Density-matrix conditions for a hexagonal antiprism in the Hubbard model

The 12 sites have one orbital each, and the 24 bonds are 1–2–…–12, 1–3, 1–11, 1–12, 2–4, 2–12, 3–5, 4–6, 5–7, 6–8, 7–9, 8–10, 9–11 and 10–12. The Hamiltonian is H = −t Σ hᵢⱼ + U Σ nᵢ↑nᵢ↓, where hᵢⱼ = Σσ (c†ᵢσ cⱼσ + h.c.) hops along a bond. Here t = 1 and U = 6, so energies are in units of t.

We bound E₀, the lowest energy of this finite lattice model with 13 electrons and any spin, by minimizing ⟨H⟩ under conditions that every two-electron density matrix obeys. The dual solutions are verified in interval arithmetic.

Bounds are rounded outwards (lower ones down, upper ones up). Gaps, gains and their percentages come from the printed numbers.

The one-electron levels are −4, −2.732 (twice), 0 (three times), 0.732 (twice) and 2 (four times), so 13 free electrons leave an open shell, with one in the two orbitals at 0.732. The best determinant found gives E₀ ≤ −1.073 and a Lanczos vector of spin 1/2 over 731,808 determinants gives E₀ ≤ −2.671, a correlation energy of 1.598.

Averaged over spin rotations and the 24 permutations of the sites that preserve H, the one- and two-electron density matrices have 287 distinct entries, which fix ⟨H⟩ and are tied by ⟨Σnᵢ⟩ = 13 and ⟨c†c(Σnᵢ − 13)⟩ = 0. Condition D asks for ⟨A†A⟩ ≥ 0 for every combination A of products cc, which gives blocks of 78 singlet and 66 triplet pairs. Alone, it lets all 78 electron pairs take the ground state of two electrons with the one-body terms divided by 12. That energy is at least −0.6271 for a singlet and −0.5611 for a triplet, so E₀ ≥ 78×(−0.6271) = −48.9138. This puts 11.50 electrons in one orbital.

Q does the same for c†c†, and G for c†c less a constant, with 144 charge and 144 spin operators. T1 and T2 ask for ⟨A†A + AA†⟩ ≥ 0 with A made of ccc or of c†cc, in which three-electron terms cancel. Here their terms lie on at most two sites or on one of the 48 connected triples. Symmetry splits the blocks further.

conditions | largest block | seconds | E₀ ≥ | gap/correlation energy
DQ | 24 | 0.3 | −8.020 | 335%
DG | 36 | 1.0 | −5.585 | 182%
DQG | 36 | 1.2 | −4.991 | 145%
DQG + T1 | 57 | 2.0 | −4.632 | 123%
DQG + T2 terms within a bond | 39 | 1.2 | −4.963 | 143%
DQG + T2 terms on any two sites | 102 | 2.6 | −4.640 | 123%
DQG + T1 + T2 | 174 | 9.5 | −4.186 | 95%
DQG at Sᶻ = ½, without the spin average | 72 | 10 | −4.904 | 140%

The optima found violate the missing conditions by these lowest eigenvalues, for A with a unit vector of coefficients over distinct products of spin orbitals.

optimum | Q (singlet, triplet) | G (charge, spin) | T1 (spin ½, 3/2) | T2 (spin ½, 3/2)
D | −5.1, −5.1 | −13, −63 | −4.3, −3.1 | −25, −23
DQ | imposed | −0.48, −0.72 | −0.13, −0.071 | −0.68, −0.73
DG | −0.12, −0.066 | imposed | −0.073, −0.0015 | −0.12, −0.049
DQG | imposed | imposed | −0.073, −0.0022 | −0.093, −0.040
DQG + T1 | imposed | imposed | imposed | −0.038, −0.030

A most violated T2 operator at the DQG optimum has 0.1%, 82.6% and 17.3% of its weight on one, two and three sites. Of the 0.805 that T1 and T2 gain together, T1 alone brings 45% and T2 within bonds 3%. Taking one block out of DQG lowers its unrounded bound by 0.508 for Q's singlets, 0.440 for G's spin block, 0.164 for D's singlets, 0.106 for G's charge block, 0.024 for Q's triplets and 0.003 for D's triplets. Some of the uncertified optimal moments compare with the symmetry-averaged trial state's as follows.

moment | DQ | DQG | all five | trial state
⟨n₁↑n₁↓⟩ | 0.103 | 0.122 | 0.135 | 0.147
⟨h₁₂⟩ | 0.646 | 0.509 | 0.470 | 0.511
⟨h₁₃⟩ | 0.639 | 0.642 | 0.686 | 0.595
⟨S₁·S₂⟩ | −0.271 | −0.060 | −0.054 | −0.078
⟨S₁·S₃⟩ | −0.272 | −0.150 | −0.198 | −0.132
natural occupation 6 | 1.821 | 1.477 | 1.358 | 1.444
natural occupation 7 | 0.609 | 0.903 | 0.954 | 0.806
natural occupation 8 | 0.609 | 0.903 | 0.954 | 0.806

As the electron number N varies, the first three rungs give these lower bounds.

N | best determinant | trial spin | E₀ ≤ | DQ | DG | DQG | last gap/correlation energy
9 | −11.407 | 1/2 | −13.382 | −17.153 | −14.859 | −14.752 | 69%
10 | −9.517 | 0 | −11.704 | −16.281 | −13.624 | −13.526 | 83%
11 | −7.618 | 1/2 | −9.262 | −14.799 | −11.735 | −11.613 | 143%
12 | −5.634 | 0 | −6.700 | −12.206 | −9.045 | −8.847 | 201%
13 | −1.073 | 1/2 | −2.671 | −8.020 | −5.585 | −4.991 | 145%
14 | 3.377 | 1 | 1.650 | −2.770 | −1.476 | −0.198 | 107%
15 | 8.359 | 1/2 | 6.595 | 3.138 | 3.248 | 5.316 | 73%